Two unequal rooms joined by one door

The hard box 0 < x < 11, 0 < y < 9 has a thin hard wall at x = 6, open for 0 < y < 7. Bound the lowest levels of the continuum −∇².

Bounds, including those on the lowest level's shift, are rounded outwards (lower ones down, upper ones up). Gaps, percentages and the shift come from the printed numbers.

Without the wall, the first levels are 202π²/9801 = 0.2034 and 445π²/9801 = 0.4481. With the door shut, the first is 13π²/324 = 0.3960. At energy E, the mode sin qy with q = mπ/9 has κ = √(q² − E), and with unit value at the wall and zero at both ends, its slope drops there by D = κ(coth 6κ + coth 5κ).

Weinstein's method lowers the levels by relaxing ψ = 0 on the wall to the single condition ∫gψ dy = 0. Take g = 6 on (7, 7.25) and 1 on (7.25, 9), so that G = ∫g sin qy dy = [6 cos(7q) − 5 cos(29q/4) − cos(9q)]/q. At E = 0.228:

m | κ | D | G | G²/D ≤
1 | 0.32581i | −0.1507 | 1.431 | −13.58
2 | 0.5093 | 1.027 | −2.3895 | 5.56
3 | 0.9320 | 1.864 | 2.584 | 3.59
4 | 1.312 | 2.624 | −2.011 | 1.55
5 | 1.6787 | 3.357 | 0.949 | 0.27
6 | 2.039 | 4.078 | 0.158 | 0.01
7 | 2.3964 | 4.793 | −0.882 | 0.17
8 | 2.7514 | 5.503 | 0.977 | 0.18
9 | 3.105 | 6.210 | −0.466 | 0.04
10 | 3.458 | 6.916 | −0.380 | 0.03

The later terms add at most 1.70, for a total of at most −0.48. A negative total means that the constraint removes the one level below E, so λ₁ ≥ 0.228. From above, let ψ solve −∇²ψ = Eψ in each room. Across the door it is piecewise linear, with 0 at the ends and 2 at 3.5 and 1 at 6.5. Its transform is F = [19/21 sin(7q/2) + 5/3 sin(13q/2) − 2 sin(7q)]/q². At E = 0.236:

m | κ | D | F | F²D ≤
1 | 0.337865i | −0.20612 | 6.9051 | −9.827
2 | 0.5014 | 1.012 | 1.8668 | 3.527
3 | 0.9277 | 1.8556 | −1.2321 | 2.817
4 | 1.309 | 2.618 | 0.186 | 0.091
5 | 1.6764 | 3.353 | −0.3412 | 0.391
6 | 2.0373 | 4.075 | 0.1128 | 0.052
7 | 2.3947 | 4.789 | 0.3975 | 0.757
8 | 2.750 | 5.500 | −0.3419 | 0.643
9 | 3.104 | 6.208 | 0.077 | 0.037
10 | 3.4567 | 6.913 | −0.008 | 0.001

The later terms add at most 1.268, for a total of at most −0.243. This has the sign of ∫|∇ψ|² − Eψ², so λ₁ ≤ 0.236. With several functions of each kind the sums become matrices, whose negative eigenvalues count the levels. The first row below starts afresh, with a constant g on each piece of wall and a single hat function in each door, and later rows subdivide these, most finely near the wall's tips.

functions g, ψ | λ₁ | λ₂ | λ₃ | λ₄ | λ₁'s gap/shift | time
1, 1 | 0.223 to 0.249 | 0.4492 to 0.4508 | 0.629 to 0.737 | 0.817 to 0.830 | 16% | 0.1 s
4, 3 | 0.2294 to 0.2349 | 0.4496 to 0.4502 | 0.643 to 0.694 | 0.8181 to 0.8251 | 3.3% | 0.1 s
7, 7 | 0.23009 to 0.23095 | 0.4496 to 0.4498 | 0.6441 to 0.6491 | 0.8181 to 0.8188 | 0.52% | 0.2 s
14, 15 | 0.230271 to 0.230369 | 0.4496 to 0.4498 | 0.6445 to 0.6452 | 0.8181 to 0.8183 | 0.059% | 0.2 s

The shift of λ₁ from the shut room is 0.1656 to 0.1658, and the table divides by the first. That is 86% of what removing the wall would give, with 78% of it open.